Particular solutions in a notched heptagon

The vertices are A(0, 0), B(4, 0), C(10, 3), D(7, 5), E(5, 4), F(1, 5) and G(0, 4), anticlockwise. Enclose the lowest eigenvalues of the continuum −∇² with hard walls.

Bounds are rounded outwards (lower ones down, upper ones up), and the relative error ε is rounded up.

In polar coordinates about a corner, with θ = 0 on the next side and continuous across the polygon, write [ν] = J_ν(0.859r) sin νθ. If ν is a multiple of 180°/angle, this vanishes on both adjacent sides. The sum u of the terms below solves −∇²u = 0.859²u exactly, and is fitted to be small on the walls. Every fit starts from an accurate finite-element estimate of the level.

corner | angle | terms | r, θ at (3, 2) | value there
A | 90° | −0.39[2] + 0.07[4] | 3.606, 33.7° | −0.1678
B | 153.43° | 1.65[1.173] + 0.56[2.346] + 0.64[3.519] | 2.236, 90.0° | 0.7871
C | 60.26° | −1.55[2.987] | 7.071, 41.8° | −0.1117
D | 119.74° | −0.02[1.503] − 0.75[3.006] | 5.000, 10.3° | −0.1677
E | 220.60° | 0.97[0.816] + 1.18[1.632] + 0.33[2.448] − 0.6[3.264] | 2.828, 59.0° | 1.0186
F | 120.96° | −0.92[1.488] + 0.69[2.976] | 3.606, 78.7° | −0.5597
G | 135° | 0.3[4/3] − 0.06[8/3] − 0.86[4] | 3.606, 56.3° | 0.1994

side | u at its midpoint, corner by corner | proved bound on its size along the side
AB | 0.113 − 0.055 + 0.147 + 0.031 − 0.208 = 0.028 | 0.032
BC | 0.061 + 0.034 − 0.318 + 0.064 + 0.165 = 0.006 | 0.036
CD | 0.020 + 0.091 − 0.028 − 0.055 − 0.029 = −0.001 | 0.022
DE | 0.1244 + 0.3055 − 0.4001 + 0.1372 − 0.1632 = 0.0038 | 0.013
EF | −0.079 − 0.154 − 0.091 + 0.247 + 0.088 = 0.011 | 0.041
FG | −0.041 − 0.502 + 0.421 + 0.156 + 0.007 = 0.041 | 0.043
GA | 0.072 + 0.334 − 0.006 − 0.256 − 0.124 = 0.020 | 0.028

On the disc of radius 2 about (3, 2), the angular mean of u is 0.998 J₀(0.859r), whose square integrates to 0.998²π×2²(J₀² + J₁²), with J₀ = 0.388 and J₁ = 0.579 at the rim. So ‖u‖ ≥ 2.46. Then ε = (wall maximum)√area/‖u‖ ≤ 0.043√34.5/2.46 ≤ 0.11, and Moler–Payne puts a level between 0.859²/(1 ± ε), in [0.664, 0.830]. It is λ₁, since finite elements prove λ₂ ≥ 1.28. Longer sums, with the wavenumber refitted, give:

terms | relative error ε | lower | upper | time
24 | 0.011 | 0.740 | 0.757 | 0.5 s
32 | 0.00036 | 0.74798 | 0.74853 | 0.5 s
40 | 4.6×10⁻⁵ | 0.748219 | 0.748289 | 0.6 s
48 | 2.0×10⁻⁵ | 0.748239 | 0.748269 | 0.8 s

With one corner left out and all 40 terms placed at the others, ε is 0.13 without E (ν = 0.816), 0.041 without B (ν = 1.173), 0.013 without G (ν = 4/3), 0.0082 without F (ν = 1.488), 0.0039 without D (ν = 1.503), 4.6×10⁻⁵ without C (ν = 2.987) and 4.1×10⁻⁵ without A (ν = 2).

Higher levels are enclosed in the same way, and numbered by finite-element bounds on their neighbours.

level | the one before ≤ | the next ≥ | ε, 48 terms | enclosure
2 | 0.749 | 1.86 | 2.8×10⁻⁵ | 1.292596 to 1.292670
3 | 1.30 | 2.23 | 3.6×10⁻⁵ | 1.87805 to 1.87820
4 | 1.88 | 2.74 | 3.0×10⁻⁵ | 2.25594 to 2.25609